Can H₄³⁺ as a disphenoid hold together at any size?

Nuclei 1,2 (charge 1) are at height z = 0.6a, 0.5a from the z axis, at azimuths 0° and 180°; nuclei 3,4 (charge 1) are at height z = −0.6a, 0.5a from the z axis, at azimuths 90° and 270°. They are held fixed. An electron in ℝ³, at distances r₁, …, r₄ from them, has H = −½Δ − 1/r₁ − 1/r₂ − 1/r₃ − 1/r₄ in atomic units. Does its ground energy E(a), plus the nuclear repulsion, ever fall below hydrogen's −0.5? If the charges are multiplied by t, below which t* does some size fall under the scaled atom's −0.5t²?

Bounds are rounded outwards (lower ones down, upper ones up), with coefficients of −1/a² rounded up and sizes after "up to" rounded down. The gap comes from the printed bounds.

The point group D₂d makes all 4 sites equivalent. The repulsion is u/a with u = 2/1 + 4/1.39, which with exact distances is between 4.87 and 4.88. So H₄³⁺ can be bound only where B = a(−0.5 − E) exceeds u.

Large a. For any vector field F, ‖∇ψ + Fψ‖² ≥ 0 shows that E is above the least value of W = potential + ½div F − ½F². Take F radial, of size Z(1 − r²/(0.5a)²), within 0.5a of each nucleus Z, and zero elsewhere. There the other charges Z′, at distances xa, attract by at most Φ/a + Gr/a², with Φ = Σ Z′/x and G = Σ Z′/(x(x − 0.5)). So W ≥ −Z²/2 − Φ/a − Gr/a² + (Z²r²/2 − 2Zr)/(0.5a)². Minimizing over r leaves −Z²/2 − Φ/a − (2 + 0.25G/Z)²/(0.5a²). Outside, W is harmonic, and it jumps up on leaving a sphere, so it is no lower. With exact distances and Φ and G rounded up, E is above this:
site 1: Φ = 1/1 + 2/1.39 ≈ 2.44 and G = 1/(1×0.5) + 2/(1.39×0.893) ≈ 3.61, giving −0.5 − 2.44/a − 16.9/a².

Small a. E rises with a (Lieb–Simon) from the united atom's −8, so B ≤ u up to a = 4.87/7.5 ≥ 0.64. Birman–Schwinger floors carry that on. They keep 6 shells of Sturmians a site, and overstate the attraction by giving all later shells the next one's strength, 1/7:
E(0.64) ≥ −4.15 covers a ≤ 4.87/3.65, so up to 1.3.
E(1.3) ≥ −2.7 covers a ≤ 4.87/2.2, so up to 2.2.
E(2.2) ≥ −1.87 covers a ≤ 4.87/1.37, so up to 3.5.
E(3.5) ≥ −1.35 covers a ≤ 4.87/0.85, so up to 5.7.
E(5.7) ≥ −1.07 covers a ≤ 4.87/0.57, so up to 8.5.
From 8.5 on, the large-a formula gives B ≤ 4.5 ≤ 4.87. So no size of this H₄³⁺ is bound. With 1, 2, 3 and 4 shells the steps only get to 1.7, 3.1, 4.6 and 6.1. It takes 5 steps with 6 shells (0.1 s) and 5 steps with 8 shells (0.2 s).

Charges times t, at size a/t, have t² times the energy and t³ times the repulsion, so t* = sup B/u. (Below it the cluster beats one atom and bare nuclei, though it may still break up in other ways.) The floors below use 17 shells, or where starred Neumann bracketing with a sphere around each nucleus. Between rows E rises, and a²E lies above its chord, being a minimum of functions linear in a. That gives a ceiling on B throughout the stretch from the row before. The last column, from Gaussians, is uncertified.
a | E ≥ | B ≤ | B ≤, throughout | B ≈
0.5 | −4.693 | 2.10 | 2.35 | 2.10
1 | −3.194 | 2.70 | 2.70 | 2.69
1.5 | −2.442 | 2.92 | 2.92 | 2.91
2 | −1.992 | 2.99 | 2.99 | 2.98
2.5 | −1.691 | 2.98 | 3.00 | 2.98
3 | −1.478 | 2.94 | 2.98 | 2.93
4 | −1.201 | 2.81 | 2.94 | 2.79
5 | −1.036 | 2.68 | 2.81 | 2.66
6 | −0.9325 | 2.60 | 2.68 | 2.56
8 | −0.8209 | 2.57 | 2.66 | 2.47
10 | −0.7642 | 2.65 | 2.67 | 2.45
12 | −0.7310 | 2.78 | 2.78 | 2.44
15 | −0.7033 | 3.05 | 3.06 | 2.44
20 | −0.6612* | 3.23 | 3.34 | 2.44
Beyond 20, the large-a formula gives B ≤ 3.29. At a = 2 a Sturmian trial function has E ≤ −1.989, so B reaches 2.97. The ceiling 3.34 comes from 15 ≤ a ≤ 20, where B is really about 2.44, so most of the slack there is in the floors. So 2.97/4.88 ≤ t* ≤ 3.34/4.87, or t* is in [0.608, 0.686], a gap of 13% of the lower end.